Intermediate Hamiltonians for an algebraically screened charge

In the continuum in three dimensions, H = −½∇² + V(r) in atomic units, with V(r) = −1/(r(1 + 0.04r)³). Bound the lowest level E with ℓ = 0 and with ℓ = 1, by splitting off a solvable Coulomb Hamiltonian H₀ and projecting the rest on N functions. Errors, in brackets, are relative to the binding energy.

Bounds are rounded outwards (lower ones down, upper ones up), and the Sturmians' κ and Z in the safe direction. Errors come from the printed numbers.

Write H = H₀ + W with W > 0. By Cauchy–Schwarz, W ≥ Σ|i⟩(B⁻¹)ᵢⱼ⟨j| for any N functions, where Bᵢⱼ = ⟨i|1/W|j⟩. Bazley takes H₀'s lowest eigenstates, so the levels are bounded below by those of an N×N matrix, but capped at the first level of H₀ that is left out. Ritz's upper bound uses ⟨i|W|j⟩ in place of B⁻¹. Integrals and eigenvalues are enclosed in interval arithmetic, and errors are measured from the middle of a validated node count's interval. The tables give that matrix's lowest eigenvalue, the cap, and the resulting bounds.

For ℓ = 0, −0.392809588 < E < −0.392809587, and the next level is between −0.045760 and −0.045759. The base potential −1/r leaves W = 1/r − 1/(r(1 + 0.04r)³). H₀'s levels begin −0.5, −1/8 and −1/18, and its first two reduced radial functions are r e^(−r) and (1 − r/2)r e^(−r/2). In the first, ⟨1/W⟩ ≈ 9.35872, whose inverse 0.106852 replaces ⟨W⟩ ≈ 0.107273. For N = 2, with normalized functions, B ≈ [[9.35872, −0.396491], [−0.396491, 12.6546]] and B⁻¹ ≈ [[0.106994, 0.00335232], [0.00335232, 0.0791277]].
N | matrix's lowest | cap | lower | Ritz | lower, next level
1 | −0.393148 | −1/8 | −0.39315 (0.087%) | −0.392727 (0.021%) | −0.1250 (173%)
2 | −0.393038 | −1/18 | −0.39304 (0.059%) | −0.392770 (0.010%) | −0.0556 (22%)
3 | −0.393016 | −1/32 | −0.39302 (0.054%) | −0.392777 (0.0083%) | −0.04600 (0.53%)
4 | −0.393007 | −0.02 | −0.39301 (0.051%) | −0.392780 (0.0075%) | −0.04598 (0.48%)
6 | −0.393001 | −1/98 | −0.39301 (0.051%) | −0.392782 (0.0070%) | −0.04596 (0.44%)

Bound Coulomb states are not complete, but the Sturmians Sₙ, which are r e^(−κr) times Laguerre polynomials orthonormal in the weight 1/r, are. With a base −Z/r, they make H₀ + ½κ² diagonal, with entries κ(n + 1) − Z for n = 0, 1, …. Projecting W on Sₙ/r then proves E ≥ −½κ² if that diagonal plus B⁻¹ is positive, and no omitted entry is negative. Any Z ≥ 1 keeps W positive, and Z is taken about as large as the omitted entries allow. The Ritz column uses its own κ, at which −½κ² is its result. For N = 1, κ = 0.88651 and Z = 1.77 give the entries −0.88349 and 0.00302, and B⁻¹ ≈ 0.8834979 lifts the first to 7.9×10⁻⁶. For N = 2, κ = 0.8863579 and Z = 2.6 give the entries −1.7136421, −0.8272842 and 0.0590737. Then B ≈ [[0.582656647, 0.0242043364], [0.0242043364, 0.554744572]], and the sum [[0.005750972, −0.07501969], [−0.07501969, 0.9786204]] has determinant 6.5×10⁻⁸.
N | κ | Z | lower | Sturmian Ritz | time
1 | 0.88651 | 1.77 | −0.39295 (0.036%) | −0.3869 (1.5%) | 0.1 s
2 | 0.8863579 | 2.6 | −0.3928152 (0.0014%) | −0.39268 (0.033%) | 0.3 s
3 | 0.886351698 | 3.5 | −0.392809667 (0.000020%) | −0.3928063 (0.00084%) | 0.5 s
From below, one Sturmian beats the best result with six bound states.

For ℓ = 1, −0.04104813 < E < −0.04104812, and the next level is between −0.002541 and −0.002540. With the base −1/r, H₀'s levels begin −1/8, −1/18 and −1/32, and its first two reduced radial functions are r²e^(−r/2) and (1 − r/6)r²e^(−r/3). In the first, ⟨1/W⟩ ≈ 11.899854, whose inverse 0.0840346 replaces ⟨W⟩ ≈ 0.0855946. For N = 2, with normalized functions, B ≈ [[11.89985, −1.358219], [−1.358219, 17.86619]] and B⁻¹ ≈ [[0.0847702, 0.00644438], [0.00644438, 0.0564616]].
N | matrix's lowest | cap | lower | Ritz | lower, next level
1 | −0.0409654 | −1/18 | −0.0556 (35%) | −0.0394 (4.0%) | −0.0556 (2090%)
2 | −0.041216 | −1/32 | −0.04122 (0.42%) | −0.04079 (0.63%) | −0.0313 (1130%)
3 | −0.041204 | −0.02 | −0.04121 (0.39%) | −0.04088 (0.41%) | −0.0200 (687%)
4 | −0.041196 | −1/72 | −0.04120 (0.37%) | −0.04091 (0.34%) | −0.0139 (447%)
6 | −0.041188 | −1/128 | −0.04119 (0.35%) | −0.04093 (0.29%) | −0.00782 (208%)
The cap sets the lower bound on E at N = 1.

With Sturmians, the entries are κ(n + 2) − Z. For N = 1, κ = 0.334 and Z = 1 give the entries −0.332 and 0.002, and B⁻¹ ≈ 0.389348 lifts the first to 0.057. For N = 2, κ = 0.2888 and Z = 1.15 give the entries −0.5724, −0.2836 and 0.0052. Then B ≈ [[1.667506, 0.3905202], [0.3905202, 1.603493]], and the sum [[0.0635716, −0.154887], [−0.154887, 0.377760]] has determinant 0.000025.
N | κ | Z | lower | Sturmian Ritz | time
1 | 0.334 | 1 | −0.0558 (36%) | −0.0218 (47%) | 90 ms
2 | 0.2888 | 1.15 | −0.04171 (1.6%) | −0.0372 (9.4%) | 0.3 s
3 | 0.28684 | 1.43 | −0.041139 (0.22%) | −0.04021 (2.0%) | 0.5 s
4 | 0.286579 | 1.71 | −0.041064 (0.039%) | −0.04086 (0.46%) | 0.6 s
6 | 0.2865282 | 2.2 | −0.0410493 (0.0029%) | −0.0410382 (0.024%) | 1 s
From below, three Sturmians beat the best result with six bound states.